Four spin-½ fermions in a double well, in one dimension

Four spin-½ fermions (ħ = m = 1) move in the continuum on the whole line, in the potential v(x) = −5 exp(−(x + 1.5)²) − 5 exp(−(x − 1.5)²). They have the Rydberg-dressed repulsion w(r) = 2/[1 + r⁶]. E is the lowest singlet, and E′ the lowest triplet.

Bounds, including those on v and orbital energies, are rounded outwards (lower ones down, upper ones up). Gaps come from the printed numbers.

Cutting the line at ±15 with Neumann conditions can only lower E, and v ≥ −0.001 outside. With one, two, three or four particles out there, their repulsion dropped and the rest bounded as below, the energy is at least −9.235 − 0.001 = −9.236, −7.221 − 2 × 0.001 = −7.223, −3.638 − 3 × 0.001 = −3.641 or −4 × 0.001 = −0.004. So a lower bound for |x| < 15 holds on the whole line, up to −9.236.

Inside the cuts, orbitals 1 to 5 have energies of at least −3.638, −3.597, −1.501, −1.111, −0.086. Dropping w gives E ≥ −2 × 3.638 − 2 × 3.597 = −14.470.

A preliminary trial state gives E ≤ −11.09. Bazley's inequality w ≥ P[P(w + c)⁻¹P]⁻¹P − c holds for any projection P and shift c > 0. If P keeps the orbital products with energy under the cutoff −11.09 + 6c, all others stay at or above −11.09, and a finite matrix gives the bound. Projected singly, the pairs in the orbitals (1,1,2,2), even or odd under exchange, would trade means for harmonic means:
pair | number | ⟨w⟩ | 1/⟨1/(w + 0.05)⟩ − 0.05
(1,1) even | 1 | 0.854 | 0.059
(1,2) odd | 3 | 0.862 − 0.847 ≈ 0.015 | 0.006
(1,2) even | 1 | 0.862 + 0.847 ≈ 1.709 | 1.084
(2,2) even | 1 | 0.873 | 0.056
First order is about −14.470 + 0.854 + 3 × 0.015 + 1.709 + 0.873 ≈ −10.989. The cutoff −10.79 keeps twelve singlets and gives −12.038. The best trial state's main configurations in the first eight orbitals have these uncertified weights.
orbitals | energy | in that matrix's lowest state | in the best trial state
(1,1,2,2) | −2 × 3.638 − 2 × 3.597 = −14.470 | 0.9967 | 0.9617
(1,2,2,5) | −3.638 − 2 × 3.597 − 0.086 = −10.918 | 0.0019 | 0.0092
(1,2,3,4) | −3.638 − 3.597 − 1.501 − 1.111 = −9.847 | left out | 0.0065
(1,1,2,4) | −2 × 3.638 − 3.597 − 1.111 = −11.984 | 0.0013 | 0.0036
(2,2,3,3) | −2 × 3.597 − 2 × 1.501 = −10.196 | left out | 0.0027
(2,2,4,4) | −2 × 3.597 − 2 × 1.111 = −9.416 | left out | 0.0015
(1,1,3,3) | −2 × 3.638 − 2 × 1.501 = −10.278 | left out | 0.0015
all others | – | 0.0001 | 0.0133

Rayleigh–Ritz with walls at ±15 gives upper bounds, and gaps are relative to w's effect, 3.36.
c | cutoff | Neumann states | lower | upper | gap | time
0.05 | −10.79 | 12 | −12.04 | −11.01 | 31% | 50 ms
0.3 | −9.29 | 47 | −11.29 | −11.09 | 6.0% | 70 ms
0.5 | −8.09 | 124 | −11.21 | −11.10 | 3.3% | 0.11 s
0.7 | −6.89 | 299 | −11.163 | −11.108 | 1.6% | 0.19 s
1 | −5.09 | 945 | −11.139 | −11.111 | 0.83% | 0.76 s
With fewer states, Neumann cuts at ±2 give −12.832 inside but only −16.054 outside, and walls there give −7.243. Neumann cuts at ±4 give −11.133 inside and −9.235 outside, and walls there give −11.109. Altogether −11.133 ≤ E ≤ −11.111, with the lower bound from the cuts at ±4.

The same method encloses the other states.
state | bound without w (inside the cuts) | main orbitals and weight | lower | upper | minus E
lowest triplet | −12.374 | (1,1,2,3), 66% | −9.71 | −9.59 | [1.401, 1.543]
lowest quintet | −9.847 | (1,2,3,4), 79% | −8.20 | −7.98 | [2.911, 3.153]
The ratio of the quintet's excitation energy to the triplet's lies in [1.88, 2.26].

Other repulsions give:
w | E | E′ − E
0.2/[1 + r⁶] | [−14.11993, −14.11897] | [2.06957, 2.07293]
0.5/[1 + r⁶] | [−13.6067, −13.6021] | [1.9871, 2.0177]
1/[1 + r⁶] | [−12.765, −12.752] | [1.810, 1.885]
3/[1 + r⁶] | [−9.70, −9.56] | [0.70, 1.28]